Bounds on the strength of the ¹A₁ → ¹B₂ line of 2-aminopyrimidine

2-Aminopyrimidine, C₄H₅N₃, is the planar ring N–C(NH₂)–N–CH–CH–CH, numbered 1 to 6 in that order, with N7 on C2. The ring atoms lie on a circle in the yz plane, with z pointing from its centre to C2 and numbers increasing from +z towards +y, and outside bonds are radial (120° angles within substituents). Its bonds, and their symmetric copies, are N1–C2 = 1.34, N3–C4 = 1.33, C4–C5 = 1.40, C2–N7 = 1.35, N–H = 1.01 and C–H = 1.09 Å. Ĥ is the Coulomb Hamiltonian of 8 π electrons (42 more are frozen) in 7 orbitals: π₁² π₂² π₃² π₄² of Hartree–Fock (RHF) in cc-pVDZ, and the 3 virtual π combinations closest to the STO-3G space. Its rounded integrals define a finite-basis problem, not the continuum one. Energies are in mEh, with totals counted from E(RHF) = −317.762 Eh. The Fock levels are π₁ −587 (29% on C2), π₂ −462 (51% on N7), π₃ −410 (32% each on N1 and N3), π₄ −316 (36% on C5), π₅ 207 (32% each on C4 and C6), π₆ 244 (39% on C2) and π₇ 449 (19% on C2). Percentages are uncertified weights of orbitals on atoms and, below, of vectors in excitations i → a of the RHF determinant (only the largest are listed). The active orbitals are then relaxed to minimize the mean energy of the two states below (CASSCF), and keep their names.

ψ₀ is the lowest of 260 ¹A₁ states and ψ₁ the lowest of 230 ¹B₂ states (in C₂v), ω above it. Bound T = |⟨ψ₁|Σy|ψ₀⟩|, with the sum over electrons, in bohr, and this component's oscillator strength f = ⅔ωT² (ω in Eh), given sharp floors under the next level of each symmetry. The trial pairs φ₀, φ₁ start from the determinant with RHF's occupations and its best combination of single excitations (rank 0/1), and are improved by configuration interaction up to the given excitation ranks. Bounds are rounded outwards. Widths are taken from the printed bounds; other table entries, intermediate steps and diagnostics use unrounded values.

As an exception, the bounds on f come from the printed ones on T and ω. The sines s₀ and s₁ and the margin e are rounded up, and the percentage after “at least” down.

ψ₁ is 62% π₄ → π₅ and 18% π₃ → π₆. The second levels, rounded down and proved by untimed Cholesky factorizations, are β = 223 for ¹A₁ (66% π₄ → π₆) and 230 for ¹B₂ (32% π₂ → π₅). Filling the highest eigenvalues of y in these orbitals, 2.33, 2.19, 0 and 0, with 8 electrons gives ‖Σy‖ ≤ 9.1.

A trial state with mean energy E and spread σ is within an angle tan θ ≤ σ/(β − E) of its target; call the resulting sines s₀ and s₁. Let t = |⟨φ₁|Σy|φ₀⟩|, and let Δ_j = √(‖Σy φ_j‖² − t²) be the size of whatever else the operator makes of φ_j. Splitting each ψ along and across its φ, Cauchy–Schwarz puts T within e = s₁Δ₀ + s₀Δ₁ + s₀s₁‖Σy‖ of t cos θ₀ cos θ₁.

At rank 4/5, tan θ₀ ≤ 12.03/(223 + 69.841) and tan θ₁ ≤ 3.433/(230 − 114.644), so s₀ = 0.0411 and s₁ = 0.0298. There t = 0.6662, Δ₀ = 1.96 (59% π₃ → π₆ and 18% π₄ → π₅) and Δ₁ = 1.90 (25% π₄ → π₇ and 25% π₄² → π₅²). So e = 0.0298×1.96 + 0.0411×1.90 + 0.0411×0.0298×9.1 ≈ 0.148, and T lies between 0.9987×0.6662 − e and 0.6662 + e, in [0.51, 0.82]. Temple's corrections σ²/(β − E) are 0.494 and 0.102, which put ω in [184.38, 184.98] about E₁ − E₀ = 184.485.
trial pair | dimensions | ms | t | Δ₀ | Δ₁ | s₀ | s₁ | T | ω | f
rank 0/1 | 1/5 | 0.3 | 1.013 | 2.37 | 2.70 | no bound, as E > β | – | – | – | –
rank 2/3 | 51/121 | 1 | 0.6968 | 2.05 | 1.95 | 0.282 | 0.614 | [0, 4.1] | [117, 209] | [0, 2.4]
rank 3/4 | 134/198 | 3 | 0.6774 | 2.01 | 1.90 | 0.239 | 0.196 | [0, 2.0] | [176, 199] | [0, 0.54]
rank 4/5 | 222/227 | 5 | 0.6662 | 1.96 | 1.90 | 0.0411 | 0.0298 | [0.51, 0.82] | [184.38, 184.98] | [0.031, 0.083]
rank 5/6 | 253/230 | 6 | 0.6661 | 1.96 | 1.90 | 0.0334 | <10⁻⁷ | [0.60, 0.73] | [184.50, 184.84] | [0.044, 0.066]

At rank 4/5, 53% of e comes from the lower state's angle alone; the upper state is 115 below its β, and the lower one 293. At rank 5/6, where one trial state is all but exact, T's interval, of first order in the errors, is 20% of its middle wide, while ω's, of second order, is 0.18%. This space has no diffuse or outer correlating orbitals, so the real line can lie far from the model's. The starting pair gives f = 0.163, at least 146% too high.